Model of an ion on its third red and first blue sidebands with a Stark term and a Kerr term: which of two sectors lies lower

A doublet (σz = ±1, σ₊ = σ₋† = |↑⟩⟨↓|) couples to an untruncated oscillator a. In units of a's quantum,
H = a†a + 0.5σz − 0.5σz a†a + 0.05a†²a² + 0.15(a³σ₊ + a†³σ₋) + 0.2(a†σ₊ + aσ₋).
E₁ is the lowest energy among the states that H connects to |0,↓⟩ (no quanta), and E₂ the same for |0,↑⟩. Enclose E₂ − E₁.

Bounds are rounded outwards (lower ones down, upper ones up), and pivots are rounded down. Gaps come from the printed numbers.

First sector. a³σ₊ annihilates |0,↓⟩, and a†σ₊ and a†³σ₋ alternately generate |0,↓⟩, |1,↑⟩, |4,↓⟩, |5,↑⟩, |8,↓⟩, …. In this chain d(n) = ⟨n|H|n⟩ and β(n) = ⟨n−1|H|n⟩², counting sites from 0.
|4j,↓⟩: d(2j) = 4j − 0.5 + 0.5(4j) + 0.05(4j)(4j−1) = 0.8j² + 5.8j − 0.5, β(2j) = 0.0225(4j)(4j−1)(4j−2).
|4j+1,↑⟩: d(2j+1) = (4j+1) + 0.5 − 0.5(4j+1) + 0.05(4j+1)(4j) = 0.8j² + 2.2j + 1, β(2j+1) = 0.04(4j+1).
Thus d = −0.5, 1, 6.1, 4, 14.3, 8.6, 24.1, 14.8, … and β = 0, 0.04, 0.54, 0.2, 7.56, 0.36, 29.7, 0.52, ….

Second sector. aσ₋ annihilates |0,↑⟩, and a†³σ₋ and a†σ₊ alternately generate |0,↑⟩, |3,↓⟩, |4,↑⟩, |7,↓⟩, |8,↑⟩, ….
|4j,↑⟩: d(2j) = 4j + 0.5 − 0.5(4j) + 0.05(4j)(4j−1) = 0.8j² + 1.8j + 0.5, β(2j) = 0.04(4j).
|4j+3,↓⟩: d(2j+1) = (4j+3) − 0.5 + 0.5(4j+3) + 0.05(4j+3)(4j+2) = 0.8j² + 7j + 4.3, β(2j+1) = 0.0225(4j+3)(4j+2)(4j+1).
Thus d = 0.5, 4.3, 3.1, 12.1, 7.3, 21.5, 13.1, 32.5, … and β = 0, 0.135, 0.16, 4.725, 0.32, 22.275, 0.48, 61.425, ….

In the first sector, ψ = (50, −7, 1) has Σψ² = 2550 and Σdψ² = −1250 + 49 + 6.1 = −1194.9, and the links subtract 2(350√0.04 + 7√0.54) ≥ 150.2, so ⟨H⟩ ≤ (−1194.9 − 150.2)/2550 ≤ −0.527. For any weight q > 0, a link can lower the energy by at most qψ(n)² + (β/q)ψ(n−1)², by a completed square. So H ≥ diag R, with R(n) = d(n) − q(n) − β(n+1)/q(n+1) and q(0) = 0. In the second sector, q(2j) = 0.05(4j) and q(2j+1) = 0.05(4j+3)(4j+2) give
R(2j) = 0.8j² + 1.8j + 0.5 − 0.05(4j) − 0.45(4j+1) = 0.8j² − 0.2j + 0.05,
R(2j+1) = 0.8j² + 7j + 4.3 − 0.05(4j+3)(4j+2) − 0.8 = 6j + 3.2.
Beyond site 3, R(n) ≥ R(4) = 2.85 ≥ x = 0.463, so there the pivots of H − x, eliminated inwards by p(n) = d(n) − x − β(n+1)/p(n+1), are at least q(n). From q(4) = 0.4, rounding down:
p(3): 11.637 − 0.32/0.4 → 10.837
p(2): 2.637 − 4.725/10.837 → 2.2
p(1): 3.837 − 0.16/2.2 → 3.764
p(0): 0.037 − 0.135/3.764 → 0.001
All are positive, so E₂ ≥ 0.463 > −0.527 ≥ E₁.

Conversely, for E₂, ψ = (10, −1) has Σψ² = 101 and Σdψ² = 50 + 4.3 = 54.3, and the links subtract 2(10√0.135) ≥ 7.34, so ⟨H⟩ ≤ (54.3 − 7.34)/101 ≤ 0.465. For E₁, q(2j) = 0.05(4j)(4j−1) and q(2j+1) = 0.05(4j+1) give
R(2j) = 0.8j² + 5.8j − 0.5 − 0.05(4j)(4j−1) − 0.8 = 6j − 1.3,
R(2j+1) = 0.8j² + 2.2j + 1 − 0.05(4j+1) − 0.45(4j+2) = 0.8j² + 0.2j + 0.05.
Beyond site 3, R(n) ≥ R(5) = 3.65 ≥ x = −0.529, and from q(4) = 2.8:
p(3): 4.529 − 7.56/2.8 → 1.829
p(2): 6.629 − 0.2/1.829 → 6.519
p(1): 1.529 − 0.54/6.519 → 1.446
p(0): 0.029 − 0.04/1.446 → 0.001
Hence 0.99 ≤ E₂ − E₁ ≤ 0.465 + 0.529 = 0.994.

With more digits, and the two gaps' sum relative to the splitting of about 0.992:
last site kept | E₁ | E₂ | both gaps/splitting | decided | time
1 | [−0.561, −0.526] | [0.4556, 0.4648] | 0.045 | yes | 9 ms
2 | [−0.52788, −0.52765] | [0.4606, 0.4643] | 0.0040 | yes | 9 ms
3 | [−0.527685, −0.527669] | [0.4641257, 0.4641350] | 2.6e-5 | yes | 9 ms
So 0.991794 ≤ E₂ − E₁ ≤ 0.991820 from the last row, against 1 without the coupling. The last row's upper states have ⟨a†a⟩ ≈ 0.0197 and ⟨σz⟩ ≈ −0.962, against ⟨a†a⟩ ≈ 0.0296 and ⟨σz⟩ ≈ 0.981 (uncertified).

With the couplings scaled by λ:
λ | E₂ − E₁
0.25 | [0.999, 1.000]
0.5 | [0.997, 0.998]
0.75 | [0.995, 0.996]
1 | [0.991, 0.992]
1.25 | [0.987, 0.988]
1.5 | [0.982, 0.983]
2 | [0.964, 0.965]